H₅⁴⁺ as a bow tie: a lower bound from the local energy of a combination of Slater functions

An electron moves around these fixed nuclei, with positions (x, y, z) in bohr:
  1: charge 1 at (0, 0, 0)
  2: charge 1 at (4.35, 2, 0)
  3: charge 1 at (4.35, −2, 0)
  4: charge 1 at (−4.35, 2, 0)
  5: charge 1 at (−4.35, −2, 0)
E is the ground-state energy. In atomic units, without the constant repulsion between the nuclei, H = −∇²/2 + V, where V is the sum over the nuclei of −(charge)/(distance from the nucleus). Write Δ for ∇².
A variational calculation with many Gaussians gives E ≈ −1.3488 (computed). The task is to prove a lower bound without a basis set.

Terms that are alike share a coefficient, and are written as sums:
  Σ is over all the nuclei
  Σ_A is over nucleus 1
  Σ_B is over nuclei 2, 3, 4 and 5
  Σ_K is over the pairs (2, 3) and (4, 5), 4.0 apart
  Σ_L is over the pairs (1, 2), (1, 3), (1, 4) and (1, 5), 4.8 apart
  Σ_T is over the triples (1, 2, 3) and (1, 4, 5)
Inside a sum, a, b and d are the electron's distances from the first, second and third nucleus. So |∇a| = 1 and Δa = 2/a, and c = ∇a·∇b is the cosine of the angle between the directions to the two nuclei. Also r² = x² + y² + z².

For a positive function P, which may have cusps but no kink across a surface, the local energy of φ = P is
  W = Hφ/φ = V − ΔP/(2P).
For any state ψ, integration by parts gives ⟨ψ|H − W|ψ⟩ = ∫|∇ψ − ψ∇φ/φ|²/2 ≥ 0, so E ≥ inf W (Barta's inequality). If P is a linear combination of fixed functions, W ≥ a given bound is one linear constraint on the coefficients for each point, so the best bound comes from linear programs, and needs no integrals. Only a few constraints are active. Adding a multiple of f to P changes W at the rate ((V − W)f − Δf/2)/P. The sum of these rates, weighted by the active constraints' Lagrange multipliers, is the rate at which the best bound starts to change, so it gives the coefficient's sign. The exception is an f that outgrows P far away, as a negative coefficient would then make P negative. Limits are for ε → 0⁺. Where W diverges, the constraint is that its leading coefficient is not negative, and the rates are those of that coefficient. The rates use the printed coefficients. Multipliers and optimized values are only computed. The multipliers add up to 1, apart from those where W diverges, and negligible ones are left out. “Proved” means that P > 0 and W ≥ the bound were verified for all configurations by interval arithmetic on boxes, with 1/r as a coordinate far away, and with each pole bounded through its coefficient. Proved bounds are rounded down, and the gaps and their percentages come from the bounds and E as printed.

Far away, W tends to −k²/2 if P falls off as exp(−kr), so the bound can only approach E if k ≤ √(−2E) ≈ 1.64. Start with equal orbitals on all the nuclei, P = Σ(exp(−1.5a)). At a nucleus, W has a pole with coefficient 1.5/P minus the charge. For one nucleus of each kind:
  nucleus 1: P ≈ 1.003, coefficient 0.496
  nucleus 2: P ≈ 1.003, coefficient 0.496
No pole is negative, and E ≥ −1.98 is proved, which leaves a gap of 0.63 to the computed E. W is lowest at (2.6, 0, 0), 2.6 from nucleus 1, which is constraint (1).

Each new term comes from a scan of simple ones, with exponents and constants sized from the variational calculation. Every candidate in turn is added, with all the coefficients roughly optimized, and is set aside if that fails or makes them very large. One of the rest is picked by how close its bound comes to the computed E, with a penalty for a long formula. The other candidates shown are sampled afterwards, favouring those that gain, but leaving out any that beat it or nearly tie. Pairs of the candidates shown are tried too, though some may be skipped. A pair is kept only if it looks clearly better than those tried that include the term picked and have no tiny coefficient. The search also tries dropping a term that it added earlier. These tries are reported only when they are adopted.

Round 1. About 80 candidates are tried for a term βf, including these:
  f = Σ_L((b − a) exp(−1.5b)), Δf = Σ_L((−2/a + 2/b − 6 + 3a/b − 2.25a + 2.25b + 3c) exp(−1.5b)).
  f = Σ_K(exp(−0.75a − 0.75b)), Δf = Σ_K((−1.5/a − 1.5/b + 1.125 + 1.125c) exp(−0.75a − 0.75b)).
  f = Σ_L(ab exp(−2a − 2b)), Δf = Σ_L((2a/b + 2b/a − 8a − 8b + 2c + 8ab − 4ac − 4bc + 8abc) exp(−2a − 2b)).
  f = Σ_T((a + b + d) exp(−0.5a − 0.5b − 0.5d)). It outgrows P far away, so β ≥ 0.
  f = Σ_L(exp(−0.75a − 0.75b)), Δf = Σ_L((−1.5/a − 1.5/b + 1.125 + 1.125c) exp(−0.75a − 0.75b)).
  f = Σ_L(ab exp(−a − b)), Δf = Σ_L((2a/b + 2b/a − 4a − 4b + 2c + 2ab − 2ac − 2bc + 2abc) exp(−a − b)).
With all the coefficients optimized again:
  f | rate at (1) | best β | bound
  Σ_L((b − a) exp(−1.5b)) | 1.6 | 0.15 | −1.80
  Σ_K(exp(−0.75a − 0.75b)) | 0.20 | 10 | −1.81
  Σ_L(ab exp(−2a − 2b)) | 0.0068 | 25 | −1.91
  Σ_T((a + b + d) exp(−0.5a − 0.5b − 0.5d)) | 2.6 | 1.7 | −1.55
  Σ_L(exp(−0.75a − 0.75b)) | 0.63 | 18 | −1.67
  Σ_L(ab exp(−a − b)) | 1.3 | 1.7 | −1.68
Keep Σ_T((a + b + d) exp(−0.5a − 0.5b − 0.5d)), so that P = Σ(exp(−1.5a)) + β Σ_T((a + b + d) exp(−0.5a − 0.5b − 0.5d)).
With β = 2, E ≥ −1.56 is proved, which leaves a gap of 0.21.
At the optimum, the active constraint is:
  (1) (0, 1.2, 0), 1.2 from nucleus 1: multiplier 1

Round 2. About 80 candidates are tried for a term γf, including these:
  f = Σ_L((a² − b²) exp(−2a)), Δf = Σ_L((−12a + 4b²/a + 4a² − 4b² + 8bc) exp(−2a)).
  f = exp(−1.5√(5 + r²)), Δf = (2.25r²/(5 + r²) + 1.5r²/((5 + r²)√(5 + r²)) − 4.5/√(5 + r²)) exp(−1.5√(5 + r²)).
  f = Σ_L((a − b)² exp(−0.75a − 0.75b)), Δf = Σ_L((4(a − b)/a − 1.5(a − b)²/a − 4(a − b)/b − 1.5(a − b)²/b + 4(1 − c) + 1.125(1 + c)(a − b)²) exp(−0.75a − 0.75b)).
  f = Σ_L(a² exp(−1.5b)), Δf = Σ_L((6 − 3a²/b + 2.25a² − 6ac) exp(−1.5b)). It outgrows P far away, so γ ≥ 0.
  f = Σ_K((a − b)² exp(−0.75a − 0.75b)), Δf = Σ_K((4(a − b)/a − 1.5(a − b)²/a − 4(a − b)/b − 1.5(a − b)²/b + 4(1 − c) + 1.125(1 + c)(a − b)²) exp(−0.75a − 0.75b)).
With all the coefficients optimized again:
  f | rate at (1) | best γ | bound
  Σ_L((a² − b²) exp(−2a)) | 10 | 0.0041 | −1.499
  exp(−1.5√(5 + r²)) | 0.030 | 5.7 | −1.440
  Σ_L((a − b)² exp(−0.75a − 0.75b)) | 0.36 | 1.0 | −1.469
  Σ_L(a² exp(−1.5b)) | −0.041 | no gain (meaning under about 1% of what is left to gain)
  Σ_K((a − b)² exp(−0.75a − 0.75b)) | −0.0046 | −0.43 | −1.552
Keep exp(−1.5√(5 + r²)), so that P = Σ(exp(−1.5a)) + β Σ_T((a + b + d) exp(−0.5a − 0.5b − 0.5d)) + γ exp(−1.5√(5 + r²)).
With γ = 6 and β = 1.2, E ≥ −1.442 is proved, which leaves a gap of 0.093.
At the optimum, the active constraints are:
  (1) (0, 3.6, 0), 3.6 from nucleus 1: multiplier 0.72
  (2) (0, 0.64, 0), 0.64 from nucleus 1: multiplier 0.28

Round 3. So far k = 1.5. Try other values in P = Σ(exp(−ka)) + β Σ_T((a + b + d) exp(−ka/3 − kb/3 − kd/3)) + γ exp(−k√(5 + r²)), with k/3 rounded up to two digits, optimizing the coefficients for each:
  k = 1.1: −1.466
  k = 1.3: −1.437
  k = 1.4: −1.428
  k = 1.5: −1.440
  k = 1.6: −1.515
Keep k = 1.4, so that P = Σ(exp(−1.4a)) + β Σ_T((a + b + d) exp(−0.47a − 0.47b − 0.47d)) + γ exp(−1.4√(5 + r²)).
With γ = 3 and β = 0.71, E ≥ −1.43 is proved, which leaves a gap of 0.081.
At the optimum, the active constraints are:
  (1) (0.76, 0, 0), 0.76 from nucleus 1: multiplier 0.71
  (2) (4.5, 0.4, 0), 1.6 from nucleus 2: multiplier 0.29

Round 4. About 80 candidates are tried for a term δf, including these:
  f = Σ_L(exp(−1.4a)/(5 + b)), Δf = Σ_L((−2.8/(a(5 + b)) + 1.96/(5 + b) − 2/(b(5 + b)²) + 2.8c/(5 + b)² + 2/(5 + b)³) exp(−1.4a)).
  f = Σ_L(ab exp(−0.7a − 0.7b)), Δf = Σ_L((2a/b + 2b/a − 1.4a(2 + c) − 1.4b(2 + c) + 2c + 0.98ab(1 + c)) exp(−0.7a − 0.7b)). It outgrows P far away, so δ ≥ 0.
  f = Σ_B(exp(−2a)), Δf = Σ_B((4 − 4/a) exp(−2a)).
  f = Σ_L(exp(−0.7a − 1.4b)), Δf = Σ_L((−1.4/a − 2.8/b + 2.45 + 1.96c) exp(−0.7a − 1.4b)).
  f = Σ_L((b − a) exp(−1.4b)), Δf = Σ_L((−2/a + 2/b − 5.6 + 2.8a/b − 1.96a + 1.96b + 2.8c) exp(−1.4b)).
  f = Σ_A(exp(−1.4a)), Δf = Σ_A((1.96 − 2.8/a) exp(−1.4a)).
  f = r² exp(−1.4√(2 + r²)), Δf = (6 + 1.96r⁴/(2 + r²) + 1.4r⁴/((2 + r²)√(2 + r²)) − 9.8r²/√(2 + r²)) exp(−1.4√(2 + r²)). It outgrows P far away, so δ ≥ 0.
With all the coefficients optimized again:
  f | rates at (1), (2) | weighted sum | best δ | bound
  Σ_L(exp(−1.4a)/(5 + b)) | 0.036, −0.0022 | 0.025 | 4.1 | −1.399
  Σ_L(ab exp(−0.7a − 0.7b)) | −0.49, 0.11 | −0.32 | no gain
  Σ_B(exp(−2a)) | −0.0022, −0.17 | −0.051 | −0.34 | −1.412
  Σ_L(exp(−0.7a − 1.4b)) | −0.00059, −0.0084 | −0.0029 | −0.29 | −1.427
  Σ_L((b − a) exp(−1.4b)) | −0.019, 0.87 | 0.24 | 0.11 | −1.403
  Σ_A(exp(−1.4a)) | 0.072, −0.0051 | 0.050 | 1.9 | −1.403
  r² exp(−1.4√(2 + r²)) | −0.33, −0.020 | −0.24 | no gain
Keep Σ_L(exp(−1.4a)/(5 + b)), so that P = Σ(exp(−1.4a)) + β Σ_T((a + b + d) exp(−0.47a − 0.47b − 0.47d)) + γ exp(−1.4√(5 + r²)) + δ Σ_L(exp(−1.4a)/(5 + b)).
With δ = 4, γ = 9 and β = 1.5, E ≥ −1.4 is proved, which leaves a gap of 0.051.
At the optimum, the active constraints are:
  (1) (3.3, 1.8, 0), 1.1 from nucleus 2: multiplier 0.52
  (2) (0, 0.88, 0), 0.88 from nucleus 1: multiplier 0.48

Round 5. About 80 candidates are tried for a term ηf, including these:
  f = Σ_B(exp(−2a)).
  f = Σ_L((b − a) exp(−1.4b)).
  f = Σ_L(exp(−0.7a − 0.7b)), Δf = Σ_L((−1.4/a − 1.4/b + 0.98(1 + c)) exp(−0.7a − 0.7b)).
  f = Σ_K(b exp(−1.4a) + a exp(−1.4b)), Δf = Σ_K((2/b − 2.8b/a + 1.96b − 2.8c) exp(−1.4a) + (2/a − 2.8a/b + 1.96a − 2.8c) exp(−1.4b)). It outgrows P far away, so η ≥ 0.
With all the coefficients optimized again:
  f | rates at (1), (2) | weighted sum | best η | bound
  Σ_B(exp(−2a)) | −0.11, −0.00051 | −0.057 | −0.26 | −1.387
  Σ_L((b − a) exp(−1.4b)) | 0.94, −0.0092 | 0.48 | 0.054 | −1.385
  Σ_L(exp(−0.7a − 0.7b)) | 0.030, −0.0079 | 0.012 | 0.88 | −1.393
  Σ_K(b exp(−1.4a) + a exp(−1.4b)) | −0.032, −0.021 | −0.027 | no gain
Keep Σ_L((b − a) exp(−1.4b)), so that P = Σ(exp(−1.4a)) + β Σ_T((a + b + d) exp(−0.47a − 0.47b − 0.47d)) + γ exp(−1.4√(5 + r²)) + δ Σ_L(exp(−1.4a)/(5 + b)) + η Σ_L((b − a) exp(−1.4b)).
With η = 0.05, δ = 6, γ = 16 and β = 1.5, E ≥ −1.386 is proved, which leaves a gap of 0.037.

Round 6. About 70 candidates are tried for a term ζf, including these:
  f = Σ_A(exp(−1.4a)/(5 + a)), Δf = Σ_A((−2.8/(a(5 + a)) + 1.96/(5 + a) − 2/(a(5 + a)²) + 2.8/(5 + a)² + 2/(5 + a)³) exp(−1.4a)).
  f = Σ_K((a − b) exp(−1.4a) + (b − a) exp(−1.4b)), Δf = Σ_K((2/a − 2/b − 5.6 + 2.8b/a + 1.96a − 1.96b + 2.8c) exp(−1.4a) + (−2/a + 2/b − 5.6 + 2.8a/b − 1.96a + 1.96b + 2.8c) exp(−1.4b)).
  f = Σ_L(ab exp(−0.7a − 0.7b)). It outgrows P far away, so ζ ≥ 0.
  f = Σ_A(a² exp(−4a)), Δf = Σ_A((6 − 24a + 16a²) exp(−4a)).
  f = Σ_A(exp(−1.4a)/(1 + a)), Δf = Σ_A((−2.8/(a(1 + a)) + 1.96/(1 + a) − 2/(a(1 + a)²) + 2.8/(1 + a)² + 2/(1 + a)³) exp(−1.4a)).
  f = Σ_K(b exp(−1.4a) + a exp(−1.4b)). It outgrows P far away, so ζ ≥ 0.
  f = Σ_L(exp(−0.7a − 1.4b)).
With all the coefficients optimized again:
  f | best ζ | bound
  Σ_A(exp(−1.4a)/(5 + a)) | no gain
  Σ_K((a − b) exp(−1.4a) + (b − a) exp(−1.4b)) | no gain
  Σ_L(ab exp(−0.7a − 0.7b)) | 0.043 | −1.381
  Σ_A(a² exp(−4a)) | 0.77 | −1.378
  Σ_A(exp(−1.4a)/(1 + a)) | −0.38 | −1.383
  Σ_K(b exp(−1.4a) + a exp(−1.4b)) | no gain
  Σ_L(exp(−0.7a − 1.4b)) | −1.2 | −1.384
Keep Σ_A(a² exp(−4a)), so that P = Σ(exp(−1.4a)) + β Σ_T((a + b + d) exp(−0.47a − 0.47b − 0.47d)) + γ exp(−1.4√(5 + r²)) + δ Σ_L(exp(−1.4a)/(5 + b)) + η Σ_L((b − a) exp(−1.4b)) + ζ Σ_A(a² exp(−4a)).
With ζ = 0.8, η = 0.04, δ = 5, γ = 14 and β = 1.74, E ≥ −1.38 is proved, which leaves a gap of 0.031.
At the optimum, the active constraints are:
  (1) (0, 3.1, 0), 3.1 from nucleus 1: multiplier 0.82
  (2) (0, 0, 0.36), 0.36 from nucleus 1: multiplier 0.1
  (3) (4.4, 1.3, 0), 0.70 from nucleus 2: multiplier 0.05
  (4) (0, 0.8, 0), 0.80 from nucleus 1: multiplier 0.03

Round 7. About 70 candidates are tried for a term κf, including these:
  f = Σ_K(exp(−0.7a − 0.7b)/(a + b)), Δf = Σ_K((−1.4/(a(a + b)) − 1.4/(b(a + b)) + 0.98(1 + c)/(a + b) − 2/(a(a + b)²) − 2/(b(a + b)²) + 2.8(1 + c)/(a + b)² + 4(1 + c)/(a + b)³) exp(−0.7a − 0.7b)).
  f = Σ_K(exp(−0.7a − 1.4b) + exp(−1.4a − 0.7b)), Δf = Σ_K((−1.4/a − 2.8/b + 2.45 + 1.96c) exp(−0.7a − 1.4b) + (−2.8/a − 1.4/b + 2.45 + 1.96c) exp(−1.4a − 0.7b)).
  f = Σ_L((a − b)² exp(−0.7a − 0.7b)), Δf = Σ_L((4(a − b)/a − 1.4(a − b)²/a − 4(a − b)/b − 1.4(a − b)²/b + 4(1 − c) + 0.98(1 + c)(a − b)²) exp(−0.7a − 0.7b)).
  f = z² exp(−1.4√(5 + r²))/(5 + r²), Δf = (2/(5 + r²) − 9.8z²/((5 + r²)√(5 + r²)) − 14z²/(5 + r²)² + 1.96r²z²/(5 + r²)² + 7r²z²/((5 + r²)²√(5 + r²)) + 8r²z²/(5 + r²)³) exp(−1.4√(5 + r²)).
  f = Σ_L((a + b) exp(−0.7a − 0.7b)), Δf = Σ_L((2/a − 1.4(a + b)/a + 2/b − 1.4(a + b)/b − 2.8(1 + c) + 0.98(1 + c)(a + b)) exp(−0.7a − 0.7b)). It outgrows P far away, so κ ≥ 0.
With all the coefficients optimized again:
  f | rates at (1), (2), (3), (4) | weighted sum | best κ | bound
  Σ_K(exp(−0.7a − 0.7b)/(a + b)) | −0.00023, −0.00027, 0.021, −0.00019 | 0.00083 | no gain
  Σ_K(exp(−0.7a − 1.4b) + exp(−1.4a − 0.7b)) | −0.00032, −0.00022, 0.075, −0.00019 | 0.0035 | 0.26 | −1.3780
  Σ_L((a − b)² exp(−0.7a − 0.7b)) | −0.089, 0.30, 0.24, 0.12 | −0.027 | −0.092 | −1.3765
  z² exp(−1.4√(5 + r²))/(5 + r²) | −0.0019, −0.0025, −0.000050, −0.0036 | −0.0019 | −2.5 | −1.3745
  Σ_L((a + b) exp(−0.7a − 0.7b)) | 0.11, −0.19, −0.078, −0.051 | 0.066 | 0.11 | −1.3715
Keep Σ_L((a + b) exp(−0.7a − 0.7b)), so that P = Σ(exp(−1.4a)) + β Σ_T((a + b + d) exp(−0.47a − 0.47b − 0.47d)) + γ exp(−1.4√(5 + r²)) + δ Σ_L(exp(−1.4a)/(5 + b)) + η Σ_L((b − a) exp(−1.4b)) + ζ Σ_A(a² exp(−4a)) + κ Σ_L((a + b) exp(−0.7a − 0.7b)).
With κ = 0.11, ζ = 0.7, η = 0.06, δ = 3.5, γ = 11.3 and β = 1.06, E ≥ −1.372 is proved, which leaves a gap of 0.023.
At the optimum, the active constraints are:
  (1) (4.92, 1.15, 0), 1.0 from nucleus 2: multiplier 0.42
  (2) (0, 3.1, 0), 3.1 from nucleus 1: multiplier 0.3
  (3) (0.99, 0, 0), 0.99 from nucleus 1: multiplier 0.24
  (4) (0, 0, 0.3), 0.30 from nucleus 1: multiplier 0.04

Round 8. About 70 candidates are tried for a term νf, including these:
  f = Σ_K((a² − b²) exp(−2a) + (b² − a²) exp(−2b)), Δf = Σ_K((−12a + 4b²/a + 4a² − 4b² + 8bc) exp(−2a) + (4a²/b − 12b − 4a² + 8ac + 4b²) exp(−2b)).
  f = Σ_K(exp(−a − b)), Δf = Σ_K((−2/a − 2/b + 2 + 2c) exp(−a − b)).
  f = Σ_L(exp(−1.4a − 0.7b)), Δf = Σ_L((−2.8/a − 1.4/b + 2.45 + 1.96c) exp(−1.4a − 0.7b)).
  f = Σ_K(exp(−0.7a − 0.7b)), Δf = Σ_K((−1.4/a − 1.4/b + 0.98(1 + c)) exp(−0.7a − 0.7b)).
  f = Σ_L(exp(−0.7a − 1.4b)).
With all the coefficients optimized again:
  f | rates at (1), (2), (3), (4) | weighted sum | best ν | bound
  Σ_K((a² − b²) exp(−2a) + (b² − a²) exp(−2b)) | 6.4, 0.050, 0.0054, 0.00077 | 2.7 | 0.0041 | −1.3647
  Σ_K(exp(−a − b)) | 0.030, −0.00023, −0.00049, −0.00023 | 0.012 | 0.56 | −1.3679
  Σ_L(exp(−1.4a − 0.7b)) | −0.00155, −0.00656, 0.0103, 0.0283 | 0.00099 | no gain
  Σ_K(exp(−0.7a − 0.7b)) | 0.068, −0.0019, −0.0032, −0.0034 | 0.027 | 0.45 | −1.3670
  Σ_L(exp(−0.7a − 1.4b)) | −0.0094, −0.0021, 0.00015, −0.0024 | −0.0046 | −0.66 | −1.3696
Keep Σ_K((a² − b²) exp(−2a) + (b² − a²) exp(−2b)), so that P = Σ(exp(−1.4a)) + β Σ_T((a + b + d) exp(−0.47a − 0.47b − 0.47d)) + γ exp(−1.4√(5 + r²)) + δ Σ_L(exp(−1.4a)/(5 + b)) + η Σ_L((b − a) exp(−1.4b)) + ζ Σ_A(a² exp(−4a)) + κ Σ_L((a + b) exp(−0.7a − 0.7b)) + ν Σ_K((a² − b²) exp(−2a) + (b² − a²) exp(−2b)).
With ν = 0.004, κ = 0.28, ζ = 0.9, η = 0.054, δ = 5.6, γ = 15.4 and β = 1.08, E ≥ −1.365 is proved, which leaves a gap of 0.016.

In all, P = Σ(exp(−1.4a)) + 1.08 Σ_T((a + b + d) exp(−0.47a − 0.47b − 0.47d)) + 15.4 exp(−1.4√(5 + r²)) + 5.6 Σ_L(exp(−1.4a)/(5 + b)) + 0.054 Σ_L((b − a) exp(−1.4b)) + 0.9 Σ_A(a² exp(−4a)) + 0.28 Σ_L((a + b) exp(−0.7a − 0.7b)) + 0.004 Σ_K((a² − b²) exp(−2a) + (b² − a²) exp(−2b))
gives E ≥ −1.365. The gap is 1.2% of the binding energy, −E.